Density-matrix bounds for H₂PNO as it twists about P–N, (6e, 6o)

The model geometry is C1, with these bond lengths in Å: N–O 1.18; P–N 1.88; P–H1 1.42; P–H2 1.42. Angles: O–N–P 116°, H1–P–N 96°, H2–P–N 92°. Dihedrals: H1–P–N–O 41°, H2–P–N–O 137°. From there the two halves turn rigidly about P–N, until the dihedral O–N–P–H1 is θ = 0°, 30°, 60°, 90°, 120°, 150° and 180°. At each point H is the Coulomb Hamiltonian of 6 electrons in the 6 natural orbitals of a singlet CASSCF/cc-pVDZ solution, with 13 inner orbitals kept full. This finite model is defined by its integrals in double precision, and its lower bounds say nothing about the continuum.

Orbitals at 30° (main atomic weights):
1: σ(P–H1); P 3p 48%, H1 1s 45%
2: σ(P–N); N 2p 56%, P 3p 34%
3: π(N–O); O 2p 57%, N 2p 41%
4: π*(N–O); N 2p 56%, O 2p 42%
5: σ*(P–N); P 3p 46%, N 2p 28%
6: σ*(P–H1); H1 1s 46%, P 3p 43%

E(θ) is H's lowest singlet eigenvalue, in millihartree (mEh) from −471.108 hartree. The correlation energy will mean its depth below the restricted Hartree–Fock solution of H that is reached from Φ, the closed-shell determinant of these orbitals with most weight in that state. How do the lower bounds hold up along this path, and do MP2 or coupled cluster fall below them?

Energy bounds are rounded outwards (lower ones down, upper ones up), and MP2, CCSD and CCSD(T) energies towards E. The bounds' gaps, and the percentages that follow, come from the printed numbers.

⟨H⟩ is linear in the one- and two-electron density matrices (the moments), so its minimum under conditions that every state obeys is a lower bound, here certified in interval arithmetic. The minimizing moments are called the optimum. With annihilators a, occupations n = a†a and their total N, ⟨B†B⟩ ≥ 0 for any linear combination B of monomials aa (D), a†a† (Q) or a†a (G). For aaa (T1) or a†aa (T2), the three-electron terms cancel in ⟨B†B + BB†⟩ ≥ 0. The moments are spin-invariant, and obey the sum rules ⟨X(N − 6)⟩ = ⟨XS_z⟩ = 0 for X = 1 or a†a.

Full CI gives the trial state Ψ, which is numerically exact, so the gaps below are the lower bounds' own slack.
θ | natural occupations | weight of Φ | correlation energy | E ≤
0° | 1.98 1.96 1.90 0.10 0.04 0.02 | 0.92 | 88.8 | −86.538
30° | 1.98 1.96 1.90 0.10 0.04 0.02 | 0.92 | 88.7 | −88.614
60° | 1.98 1.96 1.90 0.10 0.04 0.02 | 0.92 | 89.3 | −88.664
90° | 1.98 1.96 1.89 0.11 0.04 0.02 | 0.92 | 90.0 | −87.127
120° | 1.98 1.96 1.89 0.11 0.04 0.02 | 0.92 | 89.9 | −85.269
150° | 1.98 1.96 1.90 0.11 0.04 0.02 | 0.92 | 89.3 | −84.866
180° | 1.98 1.96 1.90 0.10 0.04 0.02 | 0.92 | 88.8 | −86.067

Lower bounds, with each gap as a share of the correlation energy:
θ | DQ | DQG | DQG+T1 | DQG+T1+T2
0° | −296 (236%) | −90.04 (3.9%) | −87.204 (0.75%) | −86.632 (0.11%)
30° | −300 (238%) | −92.48 (4.4%) | −89.333 (0.81%) | −88.716 (0.11%)
60° | −304 (241%) | −93.27 (5.2%) | −89.500 (0.94%) | −88.782 (0.13%)
90° | −302 (239%) | −92.20 (5.6%) | −88.027 (1.0%) | −87.255 (0.14%)
120° | −290 (228%) | −90.00 (5.3%) | −86.088 (0.91%) | −85.388 (0.13%)
150° | −272.6 (210%) | −88.72 (4.3%) | −85.472 (0.68%) | −84.963 (0.11%)
180° | −265.3 (202%) | −89.44 (3.8%) | −86.544 (0.54%) | −86.149 (0.092%)
mean seconds | 0.1 | 0.3 | 0.5 | 2.5

Next is the DQG optimum, uncertified. An eigenvalue is the least value of a condition's mean square over B with coefficients of norm 1 (– if above −10⁻⁵).
θ | DQG gap | largest difference from Ψ's occupations | T1 eigenvalue | T2 eigenvalue | gap closed by T1
0° | 3.502 | 0.0033 | −0.0049 | −0.0079 | 81%
30° | 3.866 | 0.0038 | −0.0052 | −0.0087 | 81%
60° | 4.606 | 0.0050 | −0.0059 | −0.0096 | 82%
90° | 5.073 | 0.0057 | −0.0062 | −0.0099 | 82%
120° | 4.731 | 0.0054 | −0.0058 | −0.0097 | 83%
150° | 3.854 | 0.0042 | −0.0054 | −0.0094 | 84%
180° | 3.373 | 0.0034 | −0.0070 | −0.016 | 86%

At 30°, Ψ has the leading weights |222000⟩ 0.920, |220200⟩ 0.048, |202020⟩ 0.016 (digits are occupations of that point's natural orbitals, in order). The DQG optimum violates T2, for example on orbitals 2 [σ(P–N)], 3 [π(N–O)], 4 [π*(N–O)] and 5 [σ*(P–N)]. Take B₁ = a†₄↓a₅↓a₅↑ and B₂ = a†₃↑a₅↑a₂↑ (braces are anticommutators).
rounded mean of | Ψ | DQG
{B₁†, B₁} = (1−n₄↓)n₅↑n₅↓ + n₄↓(1−n₅↑)(1−n₅↓) = n₄↓ − n₄↓n₅↑ − n₄↓n₅↓ + n₅↑n₅↓ | 0.0652 | 0.0634
{B₂†, B₂} = n₂↑(1−n₃↑)n₅↑ + (1−n₂↑)n₃↑(1−n₅↑) | 0.0018 | −0.0007
{B₁†, B₂} = −[n₅↑ + (1−n₅↑)]a†₃↑a†₅↓a₄↓a₂↑ = −a†₃↑a†₅↓a₄↓a₂↑ | −0.0068 | −0.0120
The last column's −0.0007 for B₂ is already impossible, and the cross term makes it worse. For B = B₁ + 4B₂, ⟨B†B + BB†⟩ = 0.0634 − 16×0.0007 − 8×0.0120 = −0.0438, against 0.0396 in Ψ. Alone, this 2×2 block gives E ≥ −92.27, closing 5.4% of the gap.

That optimum also violates T1, for example on orbitals 2 [σ(P–N)], 3 [π(N–O)], 4 [π*(N–O)] and 5 [σ*(P–N)]. Take B₁ = a₅↓a₅↑a₃↑ and B₂ = a₅↑a₄↓a₂↑.
rounded mean of | Ψ | DQG
{B₁†, B₁} = n₃↑n₅↑n₅↓ + (1−n₃↑)(1−n₅↑)(1−n₅↓) = 1 − n₃↑ − n₅↑ − n₅↓ + n₃↑n₅↑ + n₃↑n₅↓ + n₅↑n₅↓ | 0.0650 | 0.0648
{B₂†, B₂} = n₂↑n₄↓n₅↑ + (1−n₂↑)(1−n₄↓)(1−n₅↑) | 0.0016 | −0.0005
{B₁†, B₂} = −[n₅↑ + (1−n₅↑)]a†₃↑a†₅↓a₄↓a₂↑ = −a†₃↑a†₅↓a₄↓a₂↑ | −0.0068 | −0.0120
The last column's −0.0005 for B₂ is already impossible, and the cross term makes it worse. For B = B₁ + 4B₂, ⟨B†B + BB†⟩ = 0.0648 − 16×0.0005 − 8×0.0120 = −0.0392, against 0.0362 in Ψ. Alone, this 2×2 block gives E ≥ −92.28, closing 5.2% of the gap.

At 90°, where the DQG gap is largest in mEh, Ψ has the leading weights |222000⟩ 0.917, |220200⟩ 0.049, |202020⟩ 0.016. The DQG optimum violates T2, for example on orbitals 2 [σ(P–N)], 3 [π(N–O)], 4 [π*(N–O)] and 5 [σ*(P–N)]. Take B₁ = a†₄↓a₅↓a₅↑ and B₂ = a†₃↑a₅↑a₂↑.
rounded mean of | Ψ | DQG
{B₁†, B₁} = (1−n₄↓)n₅↑n₅↓ + n₄↓(1−n₅↑)(1−n₅↓) = n₄↓ − n₄↓n₅↑ − n₄↓n₅↓ + n₅↑n₅↓ | 0.0669 | 0.0646
{B₂†, B₂} = n₂↑(1−n₃↑)n₅↑ + (1−n₂↑)n₃↑(1−n₅↑) | 0.0016 | −0.0008
{B₁†, B₂} = −[n₅↑ + (1−n₅↑)]a†₃↑a†₅↓a₄↓a₂↑ = −a†₃↑a†₅↓a₄↓a₂↑ | −0.0069 | −0.0128
The last column's −0.0008 for B₂ is already impossible, and the cross term makes it worse. For B = B₁ + 3B₂, ⟨B†B + BB†⟩ = 0.0646 − 9×0.0008 − 6×0.0128 = −0.0194, against 0.0399 in Ψ. Alone, this 2×2 block gives E ≥ −91.96, closing 4.7% of the gap.

That optimum also violates T1, for example on orbitals 2 [σ(P–N)], 3 [π(N–O)], 4 [π*(N–O)] and 5 [σ*(P–N)]. Take B₁ = a₅↓a₅↑a₃↑ and B₂ = a₅↑a₄↓a₂↑.
rounded mean of | Ψ | DQG
{B₁†, B₁} = n₃↑n₅↑n₅↓ + (1−n₃↑)(1−n₅↑)(1−n₅↓) = 1 − n₃↑ − n₅↑ − n₅↓ + n₃↑n₅↑ + n₃↑n₅↓ + n₅↑n₅↓ | 0.0666 | 0.0656
{B₂†, B₂} = n₂↑n₄↓n₅↑ + (1−n₂↑)(1−n₄↓)(1−n₅↑) | 0.0014 | −0.0006
{B₁†, B₂} = −[n₅↑ + (1−n₅↑)]a†₃↑a†₅↓a₄↓a₂↑ = −a†₃↑a†₅↓a₄↓a₂↑ | −0.0069 | −0.0128
The last column's −0.0006 for B₂ is already impossible, and the cross term makes it worse. For B = B₁ + 4B₂, ⟨B†B + BB†⟩ = 0.0656 − 16×0.0006 − 8×0.0128 = −0.0464, against 0.0338 in Ψ. Alone, this 2×2 block gives E ≥ −91.98, closing 4.3% of the gap.

At 150°, Ψ has the leading weights |222000⟩ 0.919, |220200⟩ 0.049, |202020⟩ 0.016. The DQG optimum violates T1, for example on orbitals 2 [σ(P–N)], 3 [π(N–O)], 4 [π*(N–O)] and 5 [σ*(P–N)]. Take B₁ = a₅↓a₅↑a₃↑ and B₂ = a₅↑a₄↓a₂↑.
rounded mean of | Ψ | DQG
{B₁†, B₁} = n₃↑n₅↑n₅↓ + (1−n₃↑)(1−n₅↑)(1−n₅↓) = 1 − n₃↑ − n₅↑ − n₅↓ + n₃↑n₅↑ + n₃↑n₅↓ + n₅↑n₅↓ | 0.0663 | 0.0654
{B₂†, B₂} = n₂↑n₄↓n₅↑ + (1−n₂↑)(1−n₄↓)(1−n₅↑) | 0.0011 | −0.0006
{B₁†, B₂} = −[n₅↑ + (1−n₅↑)]a†₃↑a†₅↓a₄↓a₂↑ = −a†₃↑a†₅↓a₄↓a₂↑ | −0.0069 | −0.0124
The last column's −0.0006 for B₂ is already impossible, and the cross term makes it worse. For B = B₁ + 4B₂, ⟨B†B + BB†⟩ = 0.0654 − 16×0.0006 − 8×0.0124 = −0.0434, against 0.0287 in Ψ. Alone, this 2×2 block, the better of two tried, gives E ≥ −88.44, closing 7.3% of the gap.

MP2, CCSD (iterated from the CISD amplitudes) and CCSD(T) are floating-point values for the same H, on the restricted Hartree–Fock solution that Φ relaxes to.
θ | HOMO–LUMO gap (hartree) | MP2 | CCSD | CCSD(T)
0° | 0.73 | −53.4 | −86.22 | −86.404
30° | 0.73 | −55.6 | −88.27 | −88.471
60° | 0.72 | −55.3 | −88.26 | −88.499
90° | 0.72 | −53.5 | −86.69 | −86.948
120° | 0.73 | −51.7 | −84.87 | −85.102
150° | 0.74 | −51.4 | −84.55 | −84.726
180° | 0.75 | −52.7 | −85.78 | −85.941
All the values shown lie above the upper bounds, and so above E.

One point's lower bound and another's upper bound enclose E(150°) − E(60°), which the trial energies put at 3.798.
conditions | at least | at most | width over that
DQG | −88.72 − (−88.664) = −0.056 | −84.866 − (−93.27) = 8.404 | 223%
DQG+T1 | −85.472 − (−88.664) = 3.192 | −84.866 − (−89.500) = 4.634 | 38%
DQG+T1+T2 | −84.963 − (−88.664) = 3.701 | −84.866 − (−88.782) = 3.916 | 5.7%
Even the last rung cannot show that 60° is lower than 30°.